Ising model on the rock-salt lattice, with J₁, J₂, J₂′, J₃, J₄ and J₄′

The infinite rock-salt lattice consists of the integer points (x, y, z), of type A where x + y + z is even and B where it is odd, with metric R² = x² + y² + z². Each site has a spin σ = ±1, and H = Σ J σᵢσⱼ, counting each pair once, with couplings labelled by symmetry class.

class | R² | example | pairs per site
1 | 1 | (0,0,0) to (1,0,0), A–B | 3
2 | 2 | (0,0,0) to (1,1,0), A–A | 3
2′ | 2 | (1,0,0) to (0,1,0), B–B | 3
3 | 3 | (0,0,0) to (1,1,1), A–B | 4
4 | 4 | (0,0,0) to (2,0,0), A–A | 3/2
4′ | 4 | (−1,0,0) to (1,0,0), B–B | 3/2

Bound the ground-state energy per site, E₀, for (J₁, J₂, J₂′, J₃, J₄, J₄′) = (4, 3, −3, 4, 4, 2), (20, 2, 17, 9, −10, 20), (−4, 3, 1, −2, −2, 1) and (12, 11, −9, −7, −2, 10).

With spatial averages C = ⟨σᵢσⱼ⟩, the energy per site is E = 3J₁C₁ + 3J₂C₂ + 3J₂′C₂′ + 4J₃C₃ + (3/2)J₄C₄ + (3/2)J₄′C₄′. An inequality that holds in every state of a small cluster can be averaged over all the cluster's symmetry images. That makes it a linear constraint on these moments in any configuration, periodic or not. Below, a, b, c, … are the values on a cluster's sites, in order, and brackets give the classes of their pairs. Each step adds a constraint that the last optimum violates, and minimizes E again. The steps were picked from a wider search, with the final certificate known.

For (4, 3, −3, 4, 4, 2), E = 12C₁ + 9C₂ − 9C₂′ + 16C₃ + 6C₄ + 3C₄′. Term by term, E ≥ −55 at the moments (C₁, C₂, C₂′, C₃, C₄, C₄′) = (−1, −1, 1, −1, −1, −1).
On the right triangle a (0,0,0), b (1,1,0), c (0,0,1) [ac in class 1; ab in 2; bc in 3], ⟨(a+b+c)²⟩ = 3 + 2C₁ + 2C₂ + 2C₃ ≥ 1, as the sum is odd, so L₁ = 1 + C₁ + C₂ + C₃ ≥ 0. It was −2 at the last optimum; now linear programming gives E ≥ −37 at (−1, 1, 1, −1, −1, −1).
On the triangle a (0,0,0), b (2,0,0), c (1,1,1) [ac, bc in 3; ab in 4], (a+b+c)² ≥ 1 gives L₂ = 1 + 2C₃ + C₄ ≥ 0. It was −2; now E ≥ −30 at (−1, 0, 1, 0, −1, −1).
On (−1,0,0), (1,0,0), (0,1,0) [ac, bc in 2′; ab in 4′], (a+b−c)² ≥ 1 gives L₃ = 1 − 2C₂′ + C₄′ ≥ 0. It was −2; now E ≥ −24 at (−1, 0, 1, 0, −1, 1).
On (0,0,0), (1,0,0), (1,1,0) [ab, bc in 1; ac in 2], (a+b+c)² ≥ 1 gives L₄ = 1 + 2C₁ + C₂ ≥ 0. It was −1; now E ≥ −21 at (0, −1, 1, 0, −1, 1).
On (0,0,0), (1,1,0), (1,0,1) [all pairs in class 2], (a+b+c)² ≥ 1 gives L₅ = 1 + 3C₂ ≥ 0. It was −2; now E ≥ −61/3 at (−1/3, −1/3, 1, −1/3, −1/3, 1).
On a (0,0,0), b (1,0,0), c (1,1,0), d (1,0,1), e (0,1,1) [ab, bc, bd in 1; ac, ad, ae, cd, ce, de in 2; be in 3], ⟨(a+b+c+d+e)²⟩ = 5 + 6C₁ + 12C₂ + 2C₃ ≥ 1, so L₆ = 2 + 3C₁ + 6C₂ + C₃ ≥ 0. It was −4/3; now E ≥ −20 at (−1/2, 0, 1, −1/2, 0, 1).
On a (1,−1,0), b (0,0,0), c (1,0,0), d (2,0,0), e (1,1,0), f (1,0,1) [ac, bc, cd, ce, cf in 1; ab, ad, af, be, bf, de, df, ef in 2; ae, bd in 4], ⟨(a+b+2c+d+e+f)²⟩ = 9 + 20C₁ + 16C₂ + 4C₄ ≥ 1, so L₇ = 2 + 5C₁ + 4C₂ + C₄ ≥ 0. It was −1/2; now E ≥ −99/5 at (−3/5, 1/5, 1, −3/5, 1/5, 1).
On the centred octahedron a (1,0,−1), b (1,−1,0), c (0,0,0), d (1,0,0), e (2,0,0), f (1,1,0), g (1,0,1) [ad, bd, cd, de, df, dg in 1; ab, ac, ae, af, bc, be, bg, cf, cg, ef, eg, fg in 2; ag, bf, ce in 4], ⟨(a+b+c+3d+e+f+g)²⟩ = 15 + 36C₁ + 24C₂ + 6C₄ ≥ 1, so L₈ = 7 + 18C₁ + 12C₂ + 3C₄ ≥ 0. It was −4/5; now E ≥ −59/3 at (−2/3, 1/3, 1, −2/3, 1/3, 1).
The certificate is E + 59/3 = 5L₁ + (11/2)L₂ + 3L₃ + 2L₄ + (1/6)L₈ + 3(1 − C₂′), in which no term is negative. From above, a search of periodic cells suggests σ = +1 only where 3x + 5y − z ≡ 0, 2, 4, 6, 8 mod 12 (12-site cell). Per cell 30 of 36, 12 of 36, 0 of 36, 40 of 48, 6 of 18 and 0 of 18 pairs are antiparallel, which matches the optimum, so E₀ = −59/3.
Relative to the ordering energy (a uniformly random configuration’s energy minus this one’s), 59/3, the gap went 180%, 88%, 53%, 22%, 6.8%, 3.4%, 1.7%, 0.68%, 0, and dropping one constraint reopens it to 10% (L₁), 53% (L₂), 31% (L₃), 2.3% (L₄) or 0.68% (L₈). For general couplings the multipliers are (6J₂ + 4J₃ − 3J₁ − 3J₄)/2 on L₁, (3J₁ − 6J₂ + 4J₃ + 3J₄)/4 on L₂, 3J₄′/2 on L₃, (9J₁ − 12J₂ + 4J₃ − 3J₄)/2 on L₄, (6J₂ + 3J₄ − 3J₁ − 4J₃)/12 on L₈ and −3J₂′ − 3J₄′ on (1 − C₂′). Varying J₃ alone, the proof holds for 3 ≤ J₃ ≤ 9/2. Above 9/2 the structure is beaten by σ = +1 on type A and σ = −1 on type B, with moments (−1, 1, 1, −1, 1, 1).

For (20, 2, 17, 9, −10, 20), E = 60C₁ + 6C₂ + 51C₂′ + 36C₃ − 15C₄ + 30C₄′. With L₁ to L₈, E ≥ −186 at (−1, 1, −1, −1, 1, −1).
On (−1,0,0), (0,0,0), (1,0,0) [ab, bc in 1; ac in 4′], (a+b+c)² ≥ 1 gives L₉ = 1 + 2C₁ + C₄′ ≥ 0. It was −2; now E ≥ −132 at (0, 0, −1, −1, 1, −1).
On (1,0,0), (0,1,0), (0,0,1) [all pairs in class 2′], (a+b+c)² ≥ 1 gives L₁₀ = 1 + 3C₂′ ≥ 0. It was −2; now E ≥ −98 at (0, 0, −1/3, −1, 1, −1).
On (−1,0,0), (1,0,0), (0,1,1) [ac, bc in 3; ab in 4′], (a+b+c)² ≥ 1 gives L₁₁ = 1 + 2C₃ + C₄′ ≥ 0. It was −2; now E ≥ −92 at (−1, 1, −1/3, −1, 1, 1).
On (0,0,0), (1,0,0), (0,1,0) [ab, ac in 1; bc in 2′], (a+b+c)² ≥ 1 gives L₁₂ = 1 + 2C₁ + C₂′ ≥ 0. It was −4/3; now E ≥ −224/3 at (−1/3, −1/9, −1/3, −1/3, 1, −1/3).
On a (−1,0,0), b (1,0,0), c (0,1,0), d (0,0,1), e (0,1,1) [ce, de in 1; ac, ad, bc, bd, cd in 2′; ae, be in 3; ab in 4′], ⟨(a+b+c+d+e)²⟩ = 5 + 4C₁ + 10C₂′ + 4C₃ + 2C₄′ ≥ 1, so L₁₃ = 2 + 2C₁ + 5C₂′ + 2C₃ + C₄′ ≥ 0. It was −4/3; now E ≥ −63 at (−1/2, 0, 0, −1/2, 1, 0).
On a (−1,0,0), b (0,0,0), c (1,0,0), d (0,1,0), e (0,1,1) [ab, bc, bd, de in 1; be in 2; ad, cd in 2′; ae, ce in 3; ac in 4′], ⟨(a+b+c+d+e)²⟩ = 5 + 8C₁ + 2C₂ + 4C₂′ + 4C₃ + 2C₄′ ≥ 1, so L₁₄ = 2 + 4C₁ + C₂ + 2C₂′ + 2C₃ + C₄′ ≥ 0. It was −1; now E ≥ −1110/19 at (−2/19, −5/19, −3/19, −2/19, 1, −15/19).
On the centred square a (0,−1,0), b (−1,0,0), c (0,0,0), d (1,0,0), e (0,1,0) [ac, bc, cd, ce in 1; ab, ad, be, de in 2′; ae, bd in 4′], ⟨(a+b+c+d+e)²⟩ = 5 + 8C₁ + 8C₂′ + 4C₄′ ≥ 1, so L₁₅ = 1 + 2C₁ + 2C₂′ + C₄′ ≥ 0. It was −6/19; now E ≥ −57 at (−1/2, 1, 0, −1/2, 1, 0).
On a (0,0,−1), b (1,−1,0), c (−1,0,0), d (0,0,0), e (1,0,0), f (0,1,0), g (1,1,0), k (0,0,1) [ad, be, cd, de, df, dk, eg, fg in 1; bd, dg in 2; ac, ae, af, cf, ck, ef, ek, fk in 2′; ab, ag, bk, gk in 3; bg in 4; ak, ce in 4′; bc, bf, cg in a further class 5, with R² = 5], ⟨(a−b+c+d+e+f+2g+k)²⟩ = 11 + 16C₁ + 2C₂ + 16C₂′ + 4C₃ − 4C₄ + 4C₄′ ≥ 1, so L₁₆ = 5 + 8C₁ + C₂ + 8C₂′ + 2C₃ − 2C₄ + 2C₄′ ≥ 0. It was −1; now E ≥ −51 at (−1/3, 1, 0, −1/3, 1, −1/3).
The certificate is E + 51 = (9/2)L₉ + 12L₁₁ + (3/2)L₁₅ + 6L₁₆ + 3(1 − C₄). Take σ = +1 only where 3x + 5y − z ≡ 1, 3, 5, 9 mod 12 (12-site cell). Per cell 24 of 36, 0 of 36, 18 of 36, 32 of 48, 0 of 18 and 12 of 18 pairs are antiparallel, which matches the optimum, so E₀ = −51.
Relative to the ordering energy, 51, the gap went 265%, 159%, 92%, 80%, 46%, 24%, 15%, 12%, 0, and dropping one constraint reopens it to 5.9% (L₉), 27% (L₁₁), 1.2% (L₁₅) or 12% (L₁₆). The simpler choice of σ = +1 only at (1,0,0), (0,3,0), (0,0,1), with periods (1,0,1), (1,2,−1), (−1,2,1) (8-site cell) has moments (−1/2, 1, 1/6, −1/2, 1, 0), so the certificate's nonzero terms are L₁₅ = 1/3 and L₁₆ = 1/3, and it lies (3/2)·(1/3) + 6·(1/3) = 5/2 above the lower bound.

For (−4, 3, 1, −2, −2, 1), E = −12C₁ + 9C₂ + 3C₂′ − 8C₃ − 3C₄ + (3/2)C₄′. With L₁ to L₁₆, E ≥ −57/2 at (1, −1/3, −1/3, 1, 1, −1).
On the sites of L₁, (a+b−c)² ≥ 1 gives L₁₇ = 1 − C₁ + C₂ − C₃ ≥ 0. It was −4/3; now E ≥ −35/2 at (1, 0, −1/3, 0, 1, −1).
On the sites of L₄, (a−b+c)² ≥ 1 gives L₁₈ = 1 − 2C₁ + C₂ ≥ 0. It was −1; now E ≥ −33/2 at (1, 1, −1/3, 1, 1, −1).
On the sites of L₁₁, (a+b−c)² ≥ 1 gives L₁₉ = 1 − 2C₃ + C₄′ ≥ 0. It was −2; now E ≥ −85/6 at (1/3, −1/3, −1/3, 1/3, 1, −1/3).
On a (0,0,0), b (1,0,0), c (0,1,0), d (1,1,0), e (0,0,1), f (1,0,1), g (0,1,1) [ab, ac, ae, bd, bf, cd, cg, ef, eg in 1; ad, af, ag, df, dg, fg in 2; bc, be, ce in 2′; bg, cf, de in 3], ⟨(a−b−c+d−e+f+g)²⟩ = 7 − 18C₁ + 12C₂ + 6C₂′ − 6C₃ ≥ 1, so L₂₀ = 1 − 3C₁ + 2C₂ + C₂′ − C₃ ≥ 0. It was −4/3; now E ≥ −179/18 at (1/9, −1/3, 5/9, 5/9, 1, 1/9).
On the sites of L₁₃, ⟨(c+d+e−a−b)²⟩ = 5 + 4C₁ − 6C₂′ − 4C₃ + 2C₄′ ≥ 1, so L₂₁ = 2 + 2C₁ − 3C₂′ − 2C₃ + C₄′ ≥ 0. It was −4/9; now E ≥ −59/6 at (0, −1/3, 1/3, 2/3, 1, 1/3).
On a (−1,0,0), b (0,0,0), c (1,0,0), d (0,1,0), e (1,1,0), f (0,0,1), g (1,0,1), k (0,1,1), add these lines, whose means follow the arrows:
  dk + fk − (ab + bc) → 0, in class 1
  2bk + be + bg + eg + ek + gk → 7C₂
  −(ad + af + cd + cf) → −4C₂′
  −(dg + ef) − 2(ak + ck) → −6C₃
  ac → C₄′
Over 2⁸ states the least sum is −6, so L₂₂ = 6 + 7C₂ − 4C₂′ − 6C₃ + C₄′ ≥ 0. It was −4/3; now E ≥ −39/4 at (1/4, 0, 1/2, 3/4, 1, 1/2).
The certificate is E + 39/4 = (15/16)L₁₇ + (5/4)L₁₉ + (61/16)L₂₀ + (3/16)L₂₁ + (1/16)L₂₂ + 3(1 − C₄). Take σ = +1 only at (0,0,0), (0,0,2), (1,1,3), with periods (2,2,0), (2,0,2), (0,2,2) (16-site cell). Per cell 18 of 48, 24 of 48, 12 of 48, 8 of 64, 0 of 24 and 6 of 24 pairs are antiparallel, which matches the optimum, so E₀ = −39/4.
Relative to the ordering energy, 39/4, the gap went 192%, 79%, 69%, 45%, 2.0%, 0.85%, 0, and dropping one constraint reopens it to 1.2% (L₁₇), 22% (L₁₉), 45% (L₂₀), 0.59% (L₂₁) or 0.85% (L₂₂). As C₃ = 3/4 − (33/16)L₁₇ − (1/4)L₁₉ + (13/16)L₂₀ + (3/16)L₂₁ + (1/16)L₂₂, any configuration within ε of E₀ has 3/4 − (11/5)ε ≤ C₃ ≤ 3/4 + ε.

For (12, 11, −9, −7, −2, 10), E = 36C₁ + 33C₂ − 27C₂′ − 28C₃ − 3C₄ + 15C₄′. With L₁ to L₂₂, E ≥ −3238/79 at (−29/79, −21/79, 7/79, 55/79, 1, 31/79).
On (0,0,0), (1,0,0), (1,1,1) [ab in 1; bc in 2′; ac in 3], (a+b−c)² ≥ 1 gives L₂₃ = 1 + C₁ − C₂′ − C₃ ≥ 0. It was −12/79; now E ≥ −526/13 at (−5/13, −3/13, 1/13, 7/13, 1, 1/13).
On a (−1,0,0), b (1,0,0), c (1,1,0), d (0,0,1), e (0,1,1) [bc, de in 1; ce in 2; ad, bd in 2′; ae, be, cd in 3; ab in 4′; ac in 5], ⟨(a+b+c−d−e)²⟩ = 5 + 4C₁ − 2C₂ − 4C₂′ − 6C₃ + 2C₄′ + 2C₅ ≥ 1, so 2 + 2C₁ − C₂ − 2C₂′ − 3C₃ + C₄′ + C₅ ≥ 0. On a (0,−1,0), b (0,0,0), c (2,0,0), d (0,1,0), e (1,0,1) [ab, bd in 1; be, ce in 2; ae, de in 3; bc in 4; ad in 4′; ac, cd in 5], ⟨(a+b−c+d−e)²⟩ = 5 + 4C₁ − 4C₃ − 2C₄ + 2C₄′ − 4C₅ ≥ 1, so 2 + 2C₁ − 2C₃ − C₄ + C₄′ − 2C₅ ≥ 0. Adding these two with weights 2 and 1 cancels C₅ and leaves L₂₄ = 6 + 6C₁ − 2C₂ − 4C₂′ − 8C₃ − C₄ + 3C₄′ ≥ 0. It was −16/13; now E ≥ −278/7 at (−1/7, −1/3, 5/21, 3/7, 1, −1/7).
On a (0,−1,0), b (−1,0,0), c (1,0,0), d (0,1,0), e (1,0,1) [ce in 1; ab, ac, bd, cd in 2′; ae, de in 3; ad, bc in 4′; be in 5], ⟨(b+c+e−a−d)²⟩ = 5 + 2C₁ − 8C₂′ − 4C₃ + 4C₄′ + 2C₅ ≥ 1, so 2 + C₁ − 4C₂′ − 2C₃ + 2C₄′ + C₅ ≥ 0. On a (0,−1,0), b (1,0,0), c (2,0,0), d (0,1,0), e (1,1,0), f (1,0,1) [bc, be, bf, de in 1; ce, cf, ef in 2; ab, bd in 2′; af, df in 3; ad in 4′; ac, ae, cd in 5], ⟨(b+c+e+2f−a−d)²⟩ = 9 + 6C₁ + 10C₂ − 4C₂′ − 8C₃ + 2C₄′ − 6C₅ ≥ 1, so 4 + 3C₁ + 5C₂ − 2C₂′ − 4C₃ + C₄′ − 3C₅ ≥ 0. Adding these two with weights 3 and 1 cancels C₅ and leaves L₂₅ = 10 + 6C₁ + 5C₂ − 14C₂′ − 10C₃ + 7C₄′ ≥ 0. It was −8/7; now E ≥ −18266/473 at (−9/43, −147/473, 3/11, 233/473, 1, 105/473).
On a (−1,0,0), b (0,0,0), c (1,0,0), d (0,1,0), e (1,1,0), f (0,0,1), g (0,1,1), add:
  2dg + bd + de + fg − (ab + bc) → 3C₁
  2bg + be + eg → 4C₂
  −(ad + af + cd + cf) → −4C₂′
  −ef − 2(ag + cg) → −5C₃
  ac → C₄′
Over 2⁷ states the least sum is −5, so L₂₆ = 5 + 3C₁ + 4C₂ − 4C₂′ − 5C₃ + C₄′ ≥ 0. It was −96/473; now E ≥ −77/2 at (−1/6, −1/3, 1/6, 1/2, 1, 0).
The certificate is E + 77/2 = (305/64)L₆ + (3/16)L₂₂ + (145/64)L₂₄ + (17/16)L₂₅ + (37/64)L₂₆ + (47/64)(1 − C₄). Take σ = +1 only at (0,0,0), (0,2,0), (0,3,0), with periods (1,0,1), (1,2,−1), (−1,2,1) (8-site cell). Per cell 14 of 24, 16 of 24, 10 of 24, 8 of 32, 0 of 12 and 6 of 12 pairs are antiparallel, which matches the optimum, so E₀ = −77/2.
Relative to the ordering energy, 77/2, the gap went 6.5%, 5.1%, 3.2%, 0.30%, 0, and dropping one constraint reopens it to 7.5% (L₆), 5.1% (L₂₄), 3.2% (L₂₅) or 0.30% (L₂₆). Dropping just L₂₂ costs nothing. The simpler choice of σ = −1 only where x + z ≡ 0 mod 2 (4-site cell) has moments (−1/3, −1/3, −1/3, 1, 1, 1), so the certificate's nonzero term is L₂₅ = 8, and it lies (17/16)·8 = 17/2 above the lower bound.

The searches whose results were kept took 0.3 s, with candidate clusters and inequalities already listed.